A lower bound worked in full for SiS⁻ at 3.5 Å, (3e, 4o)

The bond is stretched from 2.04 to 3.5 Å. H is the Coulomb Hamiltonian of 3 electrons in the 4 natural orbitals of a ²B₂ CASSCF/def2-SVP solution, with 14 inner orbitals (8 a₁, 3 b₁, 3 b₂) kept full.

Orbitals (C2v labels; main atomic weights; outer means beyond the valence shells):
1 (a₁): σ; Si 3p 54%, S 3p 45%
2 (b₂): Si 3pπ
3 (a₁): σ*; S 3p 54%, Si 3p 43%
4 (b₁): outer Si dπ

With E_pq = Σ_σ a†_pσ a_qσ, and leaving out the constant energy of the nuclei and inner orbitals, H = Σ h_pq E_pq + ½ Σ (pq|rs)(E_pq E_rs − δ_qr E_ps). The integrals below, rounded to whole millihartrees (mEh), define this finite model, whose lower bounds say nothing about the continuum. Those not related to them by permutation symmetry are zero.
h₁₁ = −574, h₂₂ = −600, h₃₃ = −482, h₄₄ = −39, h₁₃ = 84
(11|11) = 290, (22|22) = 356, (33|33) = 304, (44|44) = 342, (11|22) = 241, (11|33) = 292, (11|44) = 281, (22|33) = 235, (22|44) = 290, (33|44) = 279
(12|12) = 11, (13|13) = 120, (14|14) = 32, (23|23) = 11, (24|24) = 8, (34|34) = 29
(11|13) = 13, (12|23) = −10, (13|22) = −85, (13|33) = 31, (13|44) = −46, (14|34) = −17

Enclose its lowest doublet energy E by a trial state and a certificate short enough to check.

Energy bounds are rounded outwards (lower ones down, upper ones up), and floors on eigenvalues and the certificate's constant are rounded down. Gaps come from the printed energies.

The determinant Φ with occupations |2100⟩ has E₀ = 2h₁₁ + h₂₂ + (11|11) + 2(11|22) − (12|12) = −987. These orthogonal functions have its spin:
E₃₁²Φ/2, with coupling to Φ (13|13) = 120, lies −2h₁₁ + 2h₃₃ − (11|11) + (33|33) − 2(11|22) + 2(22|33) + (12|12) − (23|23) = 186 above it
E₃₂E₂₁Φ, with squared norm 2 and coupling to Φ h₁₃ + (11|13) + (12|23) + (13|22) = 2
On Φ and these, H − E₀ has the lower triangle [0; 120, 186; 2, 50, 89]. The coefficients 1, −0.51, 0.11 give E ≤ −987 − 78.1145/1.2843 ≤ −1047.82. Full CI, which is numerically exact, gives E ≤ −1050.995, so the correlation energy E₀ − E is 63.995 mEh.

On 3 electrons, H is a sum over pairs of K = (h + h′)/2 + v, where h and h′ act on the pair's two electrons and v is their repulsion. A doublet has on average 1.5 singlet and 1.5 triplet pairs. Each costs at least K's lowest eigenvalue for its spin (the D condition). The normalized pair 11 has 2×(−574)/2 + 290 = −284.0, and 12 has (−574 − 600)/2 + 241 ± 11. Here are K's blocks, as rounded lower triangles, each with a floor on its eigenvalues that was proved by exact elimination.
Singlet 11, 13, 22, 33, 44: [−284.0; 77.8, −116.0; 11.0, −14.1, −244.0; 120.0, 103.2, 11.0, −178.0; 32.0, −24.0, 8.0, 29.0, 303.0] ≥ −363.1
Singlet 12, 23: [−335.0; −53.0, −295.0] ≥ −371.7
Singlet 14, 34: [6.5; −21.0, 47.5] ≥ −2.4
Singlet 24: −21.5
Triplet 12, 23: [−357.0; 33.0, −317.0] ≥ −375.6
Triplet 13: −356.0
Triplet 14, 34: [−57.5; 13.0, −10.5] ≥ −60.9
Triplet 24: −37.5
So E ≥ −1.5×371.7 − 1.5×375.6 ≥ −1121.0, a gap of 109% of the correlation energy.

Holes give the Q condition. The full shell has the Fock elements F₁₁ = −574 + 290 + 2×241 − 11 + 2×292 − 120 + 2×281 − 32 = 1181, F₂₂ = −600 + 356 + 2×241 − 11 + 2×235 − 11 + 2×290 − 8 = 1258, F₃₃ = −482 + 304 + 2×292 − 120 + 2×235 − 11 + 2×279 − 29 = 1274, F₄₄ = −39 + 342 + 2×281 − 32 + 2×290 − 8 + 2×279 − 29 = 1934 and F₁₃ = −107, and the energy tr(h + F) = 3952. Its 5 holes have −F for h and the same repulsion, and form 4 singlet and 6 triplet pairs.
Singlet 11, 13, 22, 33, 44: [−300.5; 56.2, −201.8; 11.0, −14.1, −273.0; 120.0, 81.7, 11.0, −333.0; 32.0, −24.0, 8.0, 29.0, −625.0] ≥ −632.2
Singlet 12, 23: [−357.8; −68.3, −387.0] ≥ −442.3
Singlet 14, 34: [−465.8; −36.3, −494.0] ≥ −518.9
Singlet 24: −500.0
Triplet 12, 23: [−379.8; 48.3, −409.0] ≥ −444.9
Triplet 13: at least −441.8
Triplet 14, 34: [−529.8; −2.3, −552.0] ≥ −552.3
Triplet 24: −516.0
So E ≥ 3952 − 4×632.2 − 6×552.3 = −1890.6, a gap of 1312%.

Subtracting squares first does better. Let γ_pq = ⟨E_pq⟩ and Γ_pq,rs = Σ_στ ⟨a†_pσ a†_qτ a_sτ a_rσ⟩ = Γ_qp,sr = Γ_rs,pq in a real state, so that ⟨H⟩ = Σ h_pq γ_pq + ½ Σ (pr|qs) Γ_pq,rs. ‖B‖² is ⟨B†B⟩ summed over any spin components, and σ_pq = a†_p σ a_q with Pauli's matrices.
s₁ = ‖−0.98E₂₂ + 0.83E₁₃ + 0.43E₃₁ + 1‖² = 1 + 0.1849γ₁₁ − 0.9996γ₂₂ + 0.6889γ₃₃ + 2.52γ₁₃ + 0.8738Γ₁₃,₃₁ + 0.9604Γ₂₂,₂₂ + 0.7138Γ₁₁,₃₃ − 2.4696Γ₁₂,₃₂
s₂ = ‖σ₁₃ − 0.47σ₃₁ + 0.17σ₂₂‖² = 0.6627γ₁₁ + 0.0867γ₂₂ + 3γ₃₃ − 2.4418Γ₁₃,₁₃ − 1.2209Γ₁₃,₃₁ − 0.0867Γ₂₂,₂₂ + 2.82Γ₁₁,₃₃ − 0.3604Γ₁₂,₂₃ − 0.1802Γ₁₂,₃₂
s₃ = ‖E₁₃ + 0.51E₂₂ + 0.51E₃₁ − 0.55‖² = 0.3025 + 0.2601γ₁₁ − 0.3009γ₂₂ + γ₃₃ − 1.661γ₁₃ + 1.2601Γ₁₃,₃₁ + 0.2601Γ₂₂,₂₂ + 1.02Γ₁₁,₃₃ + 1.5402Γ₁₂,₃₂
s₄ = ‖E₂₃ − 0.9E₁₂ − 0.65E₂₁ + 0.48E₃₂‖² = 0.4225γ₁₁ + 1.0404γ₂₂ + γ₃₃ − 1.3γ₁₃ + 1.2325Γ₁₂,₂₁ + 1.2304Γ₂₃,₃₂ + 1.17Γ₁₁,₂₂ − 2.164Γ₁₂,₂₃ − 2.424Γ₁₃,₂₂ + 0.96Γ₂₂,₃₃

In ⟨H⟩ − 73.3s₁ − 11.8s₂ − 13.5s₃ − 7.1s₄, these coefficients change:
constant: −73.3 − 0.3025×13.5 ≥ −77.39
γ₁₁: −574 − 0.1849×73.3 − 0.6627×11.8 − 0.2601×13.5 − 0.4225×7.1 ≈ −601.88
γ₂₂: −600 + 0.9996×73.3 − 0.0867×11.8 + 0.3009×13.5 − 1.0404×7.1 ≈ −531.08
γ₃₃: −482 − 0.6889×73.3 − 3×11.8 − 13.5 − 7.1 ≈ −588.5
γ₁₃: 168 − 2.52×73.3 + 1.661×13.5 + 1.3×7.1 ≈ 14.94
Γ₁₂,₂₁: 11 − 1.2325×7.1 ≈ 2.25
Γ₁₃,₁₃: 292 + 2.4418×11.8 ≈ 320.81
Γ₁₃,₃₁: 120 − 0.8738×73.3 + 1.2209×11.8 − 1.2601×13.5 ≈ 53.35
Γ₂₂,₂₂: 178 − 0.9604×73.3 + 0.0867×11.8 − 0.2601×13.5 ≈ 105.11
Γ₂₃,₃₂: 11 − 1.2304×7.1 ≈ 2.26
Γ₁₁,₂₂: 11 − 1.17×7.1 ≈ 2.69
Γ₁₁,₃₃: 120 − 0.7138×73.3 − 2.82×11.8 − 1.02×13.5 ≈ 20.63
Γ₁₂,₂₃: −20 + 0.3604×11.8 + 2.164×7.1 ≈ −0.38
Γ₁₂,₃₂: −170 + 2.4696×73.3 + 0.1802×11.8 − 1.5402×13.5 ≈ −7.64
Γ₁₃,₂₂: −20 + 2.424×7.1 ≈ −2.79
Γ₂₂,₃₃: 11 − 0.96×7.1 ≈ 4.18
Sharing each, unrounded, among its equal moments gives new integrals, and a new K.
Singlet 11, 13, 22, 33, 44: [−311.88; 23.67, −221.03; 2.69, −1.97, −320.85; 20.63, 49.12, 4.18, −284.50; 32.00, −24.04, 8.00, 29.00, 303.00] ≥ −323.37
Singlet 12, 23: [−323.23; −0.28, −322.52] ≥ −323.33
Singlet 14, 34: [−7.44; −59.27, −5.75] ≥ −65.88
Singlet 24: at least 12.96
Triplet 12, 23: [−327.73; −0.10, −327.05] ≥ −327.75
Triplet 13: at least −327.73
Triplet 14, 34: [−71.44; −25.27, −63.75] ≥ −93.16
Triplet 24: at least −3.04
So E ≥ −77.39 − 1.5×323.37 − 1.5×327.75 = −1054.07, a gap of 4.8%, and with the short trial state −1054.07 ≤ E ≤ −1047.82.

What each square buys, with the weights optimized afresh each time:
square | E ≥ with those up to it | E ≥ with all but it
s₁ | −1074.8 | −1120.9
s₂ | −1057.0 | −1063.4
s₃ | −1056.9 | −1057.0
s₄ | −1054.1 | −1056.9

A semidefinite program over all squares of aa, a†a† and a†a (DQG) certifies −1053.46 (a gap of 3.9%, in 0.04 s). Adding T1 and T2′, the sums of two squares of cubic operators whose three-electron terms cancel, gives −1050.996 (exact but for rounding).